Slowest relaxation of a stirred mixture of 3 species

N particles react by
2A ⇌ A + B, k = 1 forward, 2 back
2A ⇌ 2C, k = 1 forward, 4 back
A + B ⇌ 2C, k = 1 forward, 2 back
A + C ⇌ 2B, k = 1 forward, 2 back
A + C ⇌ 2C, k = 1 forward, 2 back
at rates k·nn′/N, or k·n(n − 1)/N for like reactants. Bound the master equation's least nonzero decay rate Δ, over all compositions, as N → ∞.

All bounds are rounded outwards (lower ones down, upper ones up). The percentage width comes from the printed bounds.

Write dp/dt = −Hp/N. Detailed balance holds at A:B:C = 2:1:1, so H is similar to a sum of positive terms hᵢⱼ, one for each pair of particles. Two particles: H = [[4,−2,0,0,−8], [−2,3,0,0,−4], [0,0,2,−4,−4], [0,0,−1,4,0], [−2,−1,−1,0,16]] on AA,AB,AC,BB,CC; and H = 0 on any other pair. So a pair term has norm at most 17.58.

Upper bounds. The fractions obey a′ = −3a² + ab − 2ac + 2b² + 12c², b′ = a² − 3ab + 2ac − 4b² + 2c², c′ = 2a² + 2ab + 2b² − 14c². Near an equilibrium, linear observables are eigenfunctions up to an error of order 1/√N, so each nonzero eigenvalue x of the linearized dynamics is at least Δ. Its matrix is minus the Jacobian. For example, by composition A:B:C,
2:1:1 has [[13,−6,−20], [−3,14,−8], [−10,−8,28]]/4, x(4x² − 55x + 164) = 0, so Δ ≤ (55 − √401)/8 ≤ 4.3719.

Lower bounds. H² sums products of pair terms that coincide (≥ 0), share one particle (T) or are disjoint (R ≥ 0). If T + tR ≥ κH for n particles and some fixed t, averaging over the n-subsets of N particles gives T + tR(n − 3)/(N − 3) ≥ κH(N − 2)/(n − 2). For large N the left side is at most H², so Δ ≥ κ/(n − 2). For n = 3, κ is the least generalized eigenvalue away from the zero mode. On the class of connected states on which H acts:
AAA,AAB,AAC,ABB,ABC,ACC,BBB,BBC,BCC,CCC: H = [[12,−4,0,0,0,−8,0,0,0,0], [−6,10,0,−4,0,−4,0,0,−8,0], [0,0,8,−4,−2,−4,0,0,0,−24], [0,−2,−2,10,0,0,0,0,−4,0], [0,0,−2,0,5,0,−12,0,−4,−12], [−6,−2,−2,0,0,20,0,−4,0,−12], [0,0,0,0,−1,0,12,0,0,0], [0,0,0,0,0,−2,0,4,0,0], [0,−2,0,−2,−1,0,0,0,16,0], [0,0,−2,0,−1,−2,0,0,0,48]], T = [[108,−60,0,16,0,−88,0,32,32,96], [−90,86,8,−52,0,−12,0,16,−40,48], [0,8,72,−48,4,−8,24,16,24,−816], [12,−26,−24,70,4,12,0,0,−28,48], [0,0,4,8,28,24,−132,0,−12,−408], [−66,−6,−4,12,12,192,0,−72,16,−552], [0,0,2,0,−11,0,96,0,0,12], [12,4,4,0,0,−36,0,4,0,12], [12,−10,6,−14,−3,8,0,0,4,12], [12,4,−68,8,−34,−92,12,4,4,1548]], κ = −3.513
That proves nothing.

Lower bounds on Δ as n grows. Knabe's version uses only the n-particle gap ε and the pair term's norm, and the other columns are κ/(n − 2):
n | largest matrix | gap ε of H ≥ | Knabe (ε − 17.58)/(n − 2) | t = 0 | t = 1 | t = 100 | seconds
3 | 10 | 2.768 | none | fails (≈ −3.5) | fails (≈ −3.5) | fails (≈ −3.5) | 0.01
4 | 15 | 7.301 | none | fails (≈ −0.98) | 1.03 | 3.85 | 0.02
5 | 21 | 13.28 | none | 0.338 | 2.57 | 4.354 | 0.02
7 | 36 | 25.35 | 1.554 | 1.84 | 3.69 | 4.3644 | 0.03
10 | 66 | 38.68 | 2.63 | 2.35 | 4.04 | 4.3677 | 0.04
15 | 136 | 60.61 | 3.31 | 2.64 | 4.20 | 4.3695 | 0.08
25 | 351 | 104.3 | 3.77 | 2.86 | 4.283 | 4.3705 | 0.6

So 4.3705 ≤ Δ ≤ 4.3719, a width of 0.032% of the upper bound. A worst state (uncertified) at n = 25, t = 100 has mean composition 49:27:24%, against 50:25:25% for the best equilibrium above.